The ground-state spin of spins 1 on a heptagonal antiprism

All 14 sites have spin s = 1. H = Σ J Sᵢ·Sⱼ over 28 bonds:
J = 2 on 1–2, 1–7, 2–3, 3–4, 4–5, 5–6, 6–7
J = 1 on 1–9, 2–10, 3–11, 4–12, 5–13, 6–14, 7–8, 8–9, 8–14, 9–10, 10–11, 11–12, 12–13, 13–14
J = −1 on 1–8, 2–9, 3–10, 4–11, 5–12, 6–13, 7–14
Without diagonalizing, which total spin from 0 to 14 has the least energy E(S)? M is the total Sᶻ.

Bounds are rounded outwards (lower ones down, upper ones up). Differences and the percentage come from the printed bounds.

Lieb–Mattis fails on the loop 1–2–3–4–5–6–7–1, with its 7 antiferromagnetic bonds. A best collinear state turns 2, 4, 6, 9, 11, 13 down and frustrates 1–7, 7–8, 8–14, for an energy −35 + 2×4 = −27 and |M| = 2. Others tie with it at |M| = 0.

S(A) sums the spins on the sites A, and a ⊗ b → c gives the sizes of two spins and of their sum. In a coupled state Sᵢ acts as gᵢS(A) (projection theorem), with g = 1 at first. Joining A to B adds the energy K times the product S(A)·S(B), where K = Σ J gᵢgⱼ over the bonds between them:
  Align S(1,8) to 2: g = 1/2, inner bonds −1×1 = −1.
  Align S(2,9) to 2: g = 1/2, inner bonds −1×1 = −1.
  Align S(3,10) to 2: g = 1/2, inner bonds −1×1 = −1.
  Align S(4,11) to 2: g = 1/2, inner bonds −1×1 = −1.
  Align S(5,12) to 2: g = 1/2, inner bonds −1×1 = −1.
  Align S(6,13) to 2: g = 1/2, inner bonds −1×1 = −1.
  S(1,8) with S₇, 2 ⊗ 1 → 1: product (2 − 6 − 2)/2 = −3, K = 2×(1/2) + 1×(1/2) = 1.5, energy −4.5; g scales by (6 − 3)/2 = 3/2 and −1/2.
  S(1,7,8) with S(2,9), 1 ⊗ 2 → 1: product (2 − 2 − 6)/2 = −3, K = 2×(1/2)×(3/4) + 2×1×(1/2)×(3/4) = 1.5, energy −4.5; g scales by (2 − 3)/2 = −1/2 and 3/2.
  S(1,2,7,8,9) with S(3,10), 1 ⊗ 2 → 1: product (2 − 2 − 6)/2 = −3, K = 2×(1/2)×(3/4) + 2×1×(1/2)×(3/4) = 1.5, energy −4.5; g scales by (2 − 3)/2 = −1/2 and 3/2.
  S(1,2,3,7,8,9,10) with S(4,11), 1 ⊗ 2 → 1: product (2 − 2 − 6)/2 = −3, K = 2×(1/2)×(3/4) + 2×1×(1/2)×(3/4) = 1.5, energy −4.5; g scales by (2 − 3)/2 = −1/2 and 3/2.
  S(1,2,3,4,7…11) with S(5,12), 1 ⊗ 2 → 1: product (2 − 2 − 6)/2 = −3, K = 2×(1/2)×(3/4) + 2×1×(1/2)×(3/4) = 1.5, energy −4.5; g scales by (2 − 3)/2 = −1/2 and 3/2.
  S(1…5,7…12) with S₁₄, 1 ⊗ 1 → 2: product (6 − 2 − 2)/2 = 1, K = −1×(−1/32) + 1×(3/64) = 5/64, energy 5/64; g scales by 1/2 and 1/2.
  S(1…5,7…12,14) with S(6,13), 2 ⊗ 2 → 0: product (0 − 6 − 6)/2 = −6, K = 2×(3/8)×(1/2) + 2×1×(3/8)×(1/2) + 2×(−1/64)×(1/2) + 2×1×(1/2)×(1/2) = 79/64, energy −237/32.
So min E ≤ −6×1 − 5×4.5 + 5/64 − 237/32 = −2293/64, with S = 0. A matrix-product state certifies E(0) ≤ −40.228. Any sector with a lower bound above that is out.

Split H − 4M into solvable pieces and their symmetry images, whose minima add up to a lower bound. M′ is a piece's own M:
  S₁·S₂ − M′ is least at 1 ⊗ 1 → 0: −2 − 1×0 = −2; likewise S₁·S₇, S₂·S₃, S₃·S₄, S₄·S₅, S₅·S₆ and S₆·S₇
  −S₁·S₈ is least at 1 ⊗ 1 → 2: −1; likewise S₂·S₉, S₃·S₁₀, S₄·S₁₁, S₅·S₁₂, S₆·S₁₃ and S₇·S₁₄
  0.5 S₈·S₉ − M′ is least at 1 ⊗ 1 → 1: 0.5×(−1) − 1×1 = −1.5; likewise S₈·S₁₄, S₉·S₁₀, S₁₀·S₁₁, S₁₁·S₁₂, S₁₂·S₁₃ and S₁₃·S₁₄
  0.25 S₁·S(2,7) is least at 1 ⊗ 2 → 1: 0.25×(−3) = −0.75; likewise S₂·S(1,3), S₃·S(2,4), S₄·S(3,5), S₅·S(4,6), S₆·S(5,7) and S₇·S(1,6)
  0.5 S(1,8)·S(7,9) − M′ is least at 2 ⊗ 2 → 1: 0.5×(−5) − 1×1 = −3.5 [7 images]
Bonds in several pieces get their full J: 1 + 0.5 + 2×0.25 = 2 on 1–2; 2×0.5 = 1 on 1–9, 8–9 (and bonds equivalent by symmetry). The pieces' fields total 4×1 = 4 on every site. The sum is −7×2 − 7×1 − 7×1.5 − 7×0.75 − 7×3.5 = −61.25, so at M = S, E(S) ≥ −61.25 + 4S. That reaches −40.228 at S ≈ 5.26, and excludes S ≥ 6.

A moment bound minimizes ⟨H⟩ requiring only ⟨O†O⟩ ≥ 0 for spin polynomials O of a given degree (at degree 3, scalars and vectors on connected sites), and that S² acts as S(S+1) in the moments used. Optimality adds two facts about a sector's lowest state: ⟨[H, Sᵢ·Sⱼ×Sₖ]⟩ = 0, and ⟨[O, [H, O]]⟩ ≥ 0 for O = Σ c Sᵢ·Sⱼ. Certified bounds on E(S) (costs are for S = 0), with a dash where one wasn't run:
S | multiplets | degree 1 (13 moments, <0.1 s) ≥ | degree 2 (611, 2 s) ≥ | + optimality (611, 3 s) ≥ | + degree 3 (3683, 31 s) ≥ | trial ≤
0 | 30,537 | −65.139 | −40.917 | −40.735 | −40.317 | −40.228
1 | 83,097 | −64.626 | −40.426 | −40.235 | −39.807 | −39.398
2 | 113,841 | −63.600 | −39.396 | – | – | –
3 | 118,482 | −62.059 | −37.803 | – | – | –
4 | 102,102 | −60.001 | −35.628 | – | – | –
5 | 75,075 | −57.425 | −32.872 | – | – | –
The spins not listed are already excluded.

Degree 1 removes none; degree 2 removes S = 2 to 5; optimality removes none; degree 3 removes S = 1. E(0) is enclosed to 0.089 (0.22% of 40.228). So the ground state has S = 0. The lowest level of another spin lies between −39.807 + 40.228 = 0.421 and −39.398 + 40.317 = 0.919 higher.

Uncertified, symmetrized ⟨Sᵢ·Sⱼ⟩ at S = 0 in the last relaxation (trial state in brackets), for one bond of each symmetry class: −1.20 (−1.20) on 1–2, 0.92 (0.93) on 1–8, −1.23 (−1.23) on 1–9, −1.20 (−1.19) on 8–9.